An electron in a disc with a magnetic field: hypervirial bounds

In effective atomic units, H = ½(−i∇ + A)² acts in the 2D continuum region r < 8, with ψ = 0 at r = 8. The vector potential A_φ = 0.05r describes a uniform field B = 0.1. States go as e^(imφ). Use moments of the density to locate E, the lowest level with m = −1, and its force on the wall at r = R = 8, meaning −∂E/∂R at fixed potential. Levels are counted within that sector.

Bounds, including intermediate ones, are rounded outwards (lower ones down, upper ones up), and the e at which the search starts is rounded down. Gaps come from the printed numbers.

Here ½(m/r + A_φ)² = 0.5/r² − 0.05 + 0.00125r². With r = 8x and e = 128E, u = √r × (radial function) obeys −u″ + Qu = eu, where Q = (3/4)/x² − 32/5 + (256/25)x². Let ∫u² dx = 1 and w = u′(1)². For g(0) = 0, the commutator with g∂ + ∂g gives ⟨Dg⟩ = g(1)w, where Dg = ½g‴ + 2(e − Q)g′ − Q′g. So
  g = x: w = 2e + 64/5 − (1024/25)⟨x²⟩
  g = x²: w = 4e⟨x⟩ − (3/2)⟨1/x⟩ + (128/5)⟨x⟩ − (1536/25)⟨x³⟩
  g = x³: w = 6e⟨x²⟩ + (192/5)⟨x²⟩ − (2048/25)⟨x⁴⟩
  g = x⁴: w = 8e⟨x³⟩ + (15/2)⟨x⟩ + (256/5)⟨x³⟩ − (512/5)⟨x⁵⟩
  g = x⁵: w = 10e⟨x⁴⟩ + 24⟨x²⟩ + 64⟨x⁴⟩ − (3072/25)⟨x⁶⟩
  g = x⁶: w = 12e⟨x⁵⟩ + (105/2)⟨x³⟩ + (384/5)⟨x⁵⟩ − (3584/25)⟨x⁷⟩
  g = x⁷: w = 14e⟨x⁶⟩ + 96⟨x⁴⟩ + (448/5)⟨x⁶⟩ − (4096/25)⟨x⁸⟩
  g = x⁸: w = 16e⟨x⁷⟩ + (315/2)⟨x⁵⟩ + (512/5)⟨x⁷⟩ − (4608/25)⟨x⁹⟩
If Dg > 0 inside and g(1) ≤ 0, the two sides have opposite signs, so no level has that e. Dg is linear in e, so checking two energies excludes all between. The windows below are placed knowing the levels, from local-energy bounds.

Since −0.05 + 0.00125r² ≥ −0.05, and the lowest level without it is at least 0.1147, E ≥ 0.06470. The search therefore starts at e = 8.

g = 3x − 10x² + 75x³ − 306x⁴ + 510x⁵ − 375x⁶ + 103x⁷ has g(1) = 0 and
  x·Dg = e(6x − 40x² + 450x³ − 2448x⁴ + 5100x⁵ − 4500x⁶ + 1442x⁷) + 15 + (192/5)x − 2551x² + (374928/25)x³ − (347403/10)x⁴ + 36384x⁵ + (12672/5)x⁶ − 53440x⁷ + 53760x⁸ − (421888/25)x⁹.
At e = 8 that is 15 + (432/5)x − 2871x² + (464928/25)x³ − (543243/10)x⁴ + 77184x⁵ − (167328/5)x⁶ − 41904x⁷ + 53760x⁸ − (421888/25)x⁹, which stays above 0.9 on 0 < x < 1, coming closest near x = 0.24.
At e = 10.5 that is 15 + (507/5)x − 2971x² + (493053/25)x³ − (604443/10)x⁴ + 89934x⁵ − (223578/5)x⁶ − 38299x⁷ + 53760x⁸ − (421888/25)x⁹, which stays above 0.016 on 0 < x < 1, coming closest near x = 0.51.
This excludes 8 ≤ e ≤ 10.5.

g = 13x − 64x² + 461x³ − 2044x⁴ + 4064x⁵ − 3968x⁶ + 1890x⁷ − 352x⁸ has g(1) = 0 and
  x·Dg = e(26x − 256x² + 2766x³ − 16352x⁴ + 40640x⁵ − 47616x⁶ + 26460x⁷ − 5632x⁸) + 96 + (832/5)x − (84842/5)x² + (2867648/25)x³ − (7726016/25)x⁴ + (10094272/25)x⁵ − (754384/5)x⁶ − (8251008/25)x⁷ + (13320192/25)x⁸ − (1548288/5)x⁹ + (1622016/25)x¹⁰.
At e = 10.5 that is 96 + (2197/5)x − (98282/5)x² + (3593723/25)x³ − (12018416/25)x⁴ + (20762272/25)x⁵ − (3254224/5)x⁶ − (1305258/25)x⁷ + (11841792/25)x⁸ − (1548288/5)x⁹ + (1622016/25)x¹⁰, which stays above 0.41 on 0 < x < 1, coming closest near x = 0.24.
At e = 11 that is 96 + (2262/5)x − (98922/5)x² + (3628298/25)x³ − (12222816/25)x⁴ + (21270272/25)x⁵ − (3373264/5)x⁶ − (974508/25)x⁷ + (11771392/25)x⁸ − (1548288/5)x⁹ + (1622016/25)x¹⁰, which stays above 0.12 on 0 < x < 1, coming closest near x = 0.52.
This excludes 10.5 ≤ e ≤ 11.

g = 2x − x² − 235x³ + 1077x⁴ − 1816x⁵ + 1332x⁶ − 359x⁷ has g(1) = 0 and
  x·Dg = e(4x − 4x² − 1410x³ + 8616x⁴ − 18160x⁵ + 15984x⁶ − 5026x⁷) + 3/2 + (128/5)x + (80519/10)x² − (1317248/25)x³ + (3128346/25)x⁴ − (657184/5)x⁵ − (39936/5)x⁶ + (4774592/25)x⁷ − (4773888/25)x⁸ + (1470464/25)x⁹.
At e = 20 that is 3/2 + (528/5)x + (79719/10)x² − (2022248/25)x³ + (7436346/25)x⁴ − (2473184/5)x⁵ + (1558464/5)x⁶ + (2261592/25)x⁷ − (4773888/25)x⁸ + (1470464/25)x⁹, which stays above 1.4 on 0 < x < 1, coming closest near x = 0.
At e = 27 that is 3/2 + (668/5)x + (79439/10)x² − (2268998/25)x³ + (8944146/25)x⁴ − (3108784/5)x⁵ + (2117904/5)x⁶ + (1382042/25)x⁷ − (4773888/25)x⁸ + (1470464/25)x⁹, which stays above 1 on 0 < x < 1, coming closest near x = 0.75.
This excludes 20 ≤ e ≤ 27.

Local-energy bounds show that the lowest level is the only one between e = 11 and 20, with the next Δ ≈ 34.7 higher. For each degree of g, linear programs extend chains of excluded windows inwards from those two values until the steps become small, each aimed part of the way to the known level and checked exactly. On what is left, any g with g(1) = 1 puts w between the extremes of Dg.
degree | new windows | e ≥ | e ≤ | gap/Δ | w ≥ | w ≤ | seconds
4 | 0 | 11.0 | 20.0 | 0.26 | 20 | 40 | 0.06
6 | 0 | 11.0 | 20.0 | 0.26 | 21 | 40 | 0.09
8 | 8 | 11.1 | 12.7 | 0.046 | 22.3 | 25.2 | 0.2
10 | 16 | 11.52 | 11.64 | 0.0035 | 22.99 | 23.20 | 0.4
12 | 13 | 11.5898 | 11.5966 | 2.0e-4 | 23.118 | 23.131 | 0.5
14 | 12 | 11.5920 | 11.5964 | 1.3e-4 | 23.1224 | 23.1303 | 0.6
16 | 9 | 11.5938 | 11.5961 | 6.6e-5 | 23.1257 | 23.1298 | 0.7
The best of these give 0.090576 ≤ E ≤ 0.090595, and the force w/(2R³) = w/1024 lies between 0.0225836 and 0.0225877.

The eigenfunction has e ≈ 11.60, ⟨x⟩ ≈ 0.5347 and ⟨x²⟩ ≈ 0.3140 (uncertified), so the first relation reads w ≈ 23.20 + 12.80 − 12.86 ≈ 23.1.